A particle in a floor plan of 14 rectangles

· A B C · · D E
· F G H I J K ·
L M N · · · · ·

The columns are 1, 4, 1, 3, 2, 2, 3 and 1 wide, and the rows, from the top, 1, 1 and 4 high. Bound the lowest eigenvalue λ of the continuum −∇² in the lettered region, with ψ = 0 on its walls. How much does λ rise when one rectangle is removed?

Bounds, including those on each rise, are rounded outwards (lower ones down, upper ones up). Gaps and rises come from the printed bounds.

Enlarging the region lowers λ, so the enclosing 17×6 box gives λ ≥ π²(1/289 + 1/36) ≥ 0.3083. Rounding it into a disc of the same area 51 also lowers it (Faber–Krahn), so λ ≥ 2.4048²π/51 ≥ 0.3562. Along a wall-to-wall chord of length ℓ, the kinetic energy is at least π²/ℓ² per unit probability. Summed over the axis-parallel chords through a point, 1/ℓ² is 1/225 + 1/36 = 29/900 in F and G; 1/64 + 1/36 = 25/576 in A and B; 1/36 + 1/36 = 1/18 in M and N; 1/36 + 1/16 = 13/144 in L; 1/225 + 1/4 = 229/900 in H and K; 1/64 + 1/4 = 17/64 in C; and no less in D, E, I and J. So λ ≥ 29π²/900 ≥ 0.3180.

The inscribed 5×6 rectangle ABFGMN gives λ ≤ 61π²/900 ≤ 0.6690. A better trial state mixes the normalized ground states of two rectangles, each extended by zero: u₁ on ABFGMN (5×6, level 0.6690) and u₂ on LMN (6×4, level 0.8911). Where they overlap, (∫uᵢuⱼ, ∫∇uᵢ·∇uⱼ) is (0.770, 0.423) for u₁u₂. These are rounded to the safe side, and ψ = 10u₁ + 3u₂ has ∫ψ² ≥ 155.2 and ∫|∇ψ|² ≤ 100.2999, so λ ≤ 0.6463.

Hersch's method gives each shared edge its own number p, and adds p∫ψ² over that edge to the energy on one side and −p∫ψ² on the other, which changes nothing in total. Each rectangle then separates into intervals with these Robin coefficients at their ends (∞ at walls), and λ is at least the lowest rectangle's level. The table gives each interval's two coefficients and its ground state, with rounded constants and coordinates measured within the rectangle, and adds up the exact levels, each rounded down.

rectangle | x ends: ground state | y ends: ground state | level ≥
A | (∞, 0.54): sin(0.580x) | (−0.92, ∞): sin(0.486(1−y)) | 0.336 + 0.236 = 0.572
B | (−0.54, 0.91): sinh(0.329(1−x) + 0.38) | (−0.76, ∞): sin(0.828(1−y)) | −0.109 + 0.686 = 0.577
C | (−0.91, ∞): sinh(0.902(3−x)) | (−0.49, ∞): sin(1.18(1−y)) | −0.814 + 1.382 = 0.568
D | (∞, 3.06): sin(0.947x) | (−1.1, ∞): sinh(0.553(1−y)) | 0.897 − 0.307 = 0.590
E | (−3.06, ∞): sinh(3.05(1−x)) | (∞, ∞): sin(πy) | −9.280 + 9.869 = 0.589
F | (∞, 0.68): sin(0.604x) | (−0.35, 0.92): sin(0.456(1−y) + 0.46) | 0.364 + 0.207 = 0.571
G | (−0.68, 1.67): sinh(0.331(1−x) + 0.20) | (0.06, 0.76): cos(0.820y − 0.073) | −0.110 + 0.672 = 0.562
H | (−1.67, 3.05): sinh(1.67(3−x) + 0.61) | (∞, 0.49): sin(1.83y) | −2.789 + 3.356 = 0.567
I | (−3.05, 3.05): exp(−3.05x) | (∞, ∞): sin(πy) | −9.303 + 9.869 = 0.566
J | (−3.05, 1.92): cosh(3.05(2−x) + 0.74) | (∞, ∞): sin(πy) | −9.303 + 9.869 = 0.566
K | (−1.92, ∞): sinh(1.92(3−x)) | (∞, 1.1): sin(2.06y) | −3.687 + 4.247 = 0.560
L | (∞, −1.01): sinh(0.173x) | (∞, ∞): sin(πy/4) | −0.031 + 0.616 = 0.585
M | (1.01, 0.84): sin(0.526x + 0.48) | (∞, 0.35): sin(0.537y) | 0.276 + 0.288 = 0.564
N | (−0.84, ∞): sin(0.682(1−x)) | (∞, −0.06): sin(0.350y) | 0.464 + 0.122 = 0.586

Hence λ ≥ 0.560, set by K. Subdividing tightens this. Each row below uses the optimal p on its grid for the lower bound, and Rayleigh–Ritz with piecewise biquadratic functions for the upper one. Graded parts grow as 1:3:5:… from both ends.

parts per side | numbers p | functions | lower | upper | gap/upper | time
1 | 16 | 33 | 0.567 | 0.597 | 5.0% | 8 ms
2 equal | 88 | 177 | 0.574 | 0.590 | 2.7% | 30 ms
4 equal | 400 | 801 | 0.5796 | 0.5876 | 1.4% | 50 ms
8 equal | 1696 | 3393 | 0.5830 | 0.5869 | 0.66% | 0.3 s
8 graded | 1696 | 3393 | 0.5848 | 0.5865 | 0.29% | 0.1 s
16 graded | 6976 | 13953 | 0.58588 | 0.58637 | 0.084% | 0.8 s

The certificate's 0.560 closes 89% of the gap between Faber–Krahn's 0.3562 and the upper bound 0.58637.

Removing a rectangle can only raise λ. The same method encloses the new level, here for seven of the rectangles, favouring the well-occupied ones, beside the (uncertified) probability that each held before. Rises are measured from [0.58588, 0.58637].

removed | probability | lower | upper | rise
A | 2.3% | 0.6876 | 0.6883 | 17% to 18%
D, which cuts off E | <0.1% | 0.5855 | 0.5864 | at most 0.089%
F | 14% | 0.8896 | 0.8898 | 51% to 52%
G | 0.9% | 0.6427 | 0.6444 | 9.6% to 10.0%
H, which cuts off DEIJK | <0.1% | 0.5918 | 0.5926 | 0.92% to 1.2%
M, which cuts off L | 78% | 2.500 | 2.504 | 326% to 328%
N | 3.0% | 0.7306 | 0.7322 | 24% to 25%